Quenched free energy of a disordered hard-core gas on a ladder

No two neighbouring sites of an infinite two-leg ladder may both be occupied. A step adds a rung, with weight u for a particle on the first leg, v for one on the second, or w if it is empty. Steps are independently of type A with (u, w) = (2, 1) or B with (u, w) = (1, 2), equally likely, and v = 1 throughout. Bound γ = lim ⟨ln Z⟩/N = −βf per step.

Bounds are rounded outwards (lower ones down, upper ones up), and the gaps between them come from the printed numbers.

The state is the last rung, 00, 10 or 01. From the old state (row) to the new (column), the transfer matrices are A = [1 2 1; 1 0 1; 1 2 0] and B = [2 1 1; 2 0 1; 2 1 0].

By Jensen, averaging Z itself bounds γ from above: (1/2)A + (1/2)B = [3 3 2; 3 0 2; 3 3 0]/2 has the characteristic polynomial 4λ³ − 6λ² − 21λ − 9 and top eigenvalue 3.2985, so γ ≤ 1.1935. Multiplying each type's matrix by some c > 0 only adds ⟨ln c⟩ to γ, but can improve this annealed bound (Morita). Annealing shifts the types' frequencies to 0.453 and 0.547, and c = (6, 5) counters that. It gives [16 17 11; 16 0 11; 16 17 0]/2, with eigenvalue 17.9838, and subtracting (1/2) ln 6 + (1/2) ln 5 leaves γ ≤ 1.1889. Such weights on runs of 2, 3 and 4 steps give 1.188671, 1.1886564 and 1.1886547. From below, ln Z is convex in the entries' logarithms, so each entry may be replaced by its geometric mean: [1.4142 1.4142 1; 1.4142 0 1; 1.4142 1.4142 0] has eigenvalue 3.1491, and γ ≥ 1.1471.

End the product of matrices with the column e = (3, 2, 2), which doesn't change γ. A step M after the k steps W multiplies Z by a weighted mean of the ratios of WMe's components to We's, whatever came earlier. So the mean logarithms of the least and greatest ratio bound γ.
k = 0: Ae = (9, 5, 7): 5/2 to 7/2; Be = (10, 8, 8): 10/3 to 4. So (1/2) ln(5/2) + (1/2) ln(10/3) ≤ γ ≤ (1/2) ln(7/2) + (1/2) ln 4, or 1.060 ≤ γ ≤ 1.320.
k = 1: AAe = (26, 16, 19): 19/7 to 16/5; ABe = (34, 18, 26): 18/5 to 34/9; BAe = (30, 25, 23): 23/8 to 25/8; BBe = (36, 28, 28): 7/2 to 18/5. So (1/4) ln(19/7) + (1/4) ln(18/5) + (1/4) ln(23/8) + (1/4) ln(7/2) ≤ γ ≤ (1/4) ln(16/5) + (1/4) ln(34/9) + (1/4) ln(25/8) + (1/4) ln(18/5), or 1.147 ≤ γ ≤ 1.229.
k = 2: AAAe = (77, 45, 58): 45/16 to 58/19; AABe = (96, 60, 70): 70/19 to 15/4; ABAe = (103, 53, 80): 53/18 to 40/13; ABBe = (120, 64, 92): 60/17 to 32/9; BAAe = (87, 71, 68): 71/25 to 68/23; BABe = (112, 94, 86): 56/15 to 94/25; BBAe = (108, 83, 85): 83/28 to 85/28; BBBe = (128, 100, 100): 32/9 to 25/7. So 1.174 ≤ γ ≤ 1.203.
k = 3: AAAAe = (225, 135, 167): 167/58 to 3; AAABe = (286, 166, 216): 166/45 to 108/29; AABAe = (289, 183, 209): 209/70 to 61/20; AABBe = (340, 212, 248): 53/15 to 124/35; ABAAe = (297, 155, 229): 229/80 to 155/53; ABABe = (386, 198, 300): 198/53 to 15/4; ABBAe = (359, 193, 274): 137/46 to 193/64; ABBBe = (428, 228, 328): 57/16 to 107/30; BAAAe = (257, 212, 199): 199/68 to 212/71; BAABe = (322, 262, 252): 262/71 to 63/17; BABAe = (339, 286, 259): 259/86 to 143/47; BABBe = (396, 332, 304): 166/47 to 99/28; BBAAe = (313, 242, 245): 49/17 to 242/83; BBABe = (404, 310, 318): 310/83 to 318/85; BBBAe = (384, 301, 299): 299/100 to 301/100; BBBBe = (456, 356, 356): 89/25 to 57/16. So 1.183 ≤ γ ≤ 1.195.

Gaps are relative to the plain annealed bound's excess over the last row's midpoint, 0.0048.
k | sequences | γ ≥ | γ ≤ | gap | time
3 | 16 | 1.183 | 1.195 | 250% | <0.01 s
4 | 32 | 1.1865 | 1.1906 | 85% | <0.01 s
5 | 64 | 1.1879 | 1.1895 | 33% | <0.01 s
6 | 128 | 1.18834 | 1.18894 | 13% | <0.01 s
7 | 256 | 1.18854 | 1.18878 | 5.0% | <0.01 s
8 | 512 | 1.188609 | 1.188696 | 1.8% | <0.01 s
10 | 2,048 | 1.188647 | 1.188661 | 0.29% | <0.01 s
12 | 8,192 | 1.1886533 | 1.1886553 | 0.042% | 0.04 s
14 | 32,768 | 1.18865421 | 1.18865449 | 0.0058% | 0.1 s

The periodic chain AB = [8 2 3; 4 2 1; 6 1 3] grows at 1.2150 per step, above γ. Long pure stretches, with eigenvalues 2.9354 and (3 + √17)/2, give 1.1735, below γ.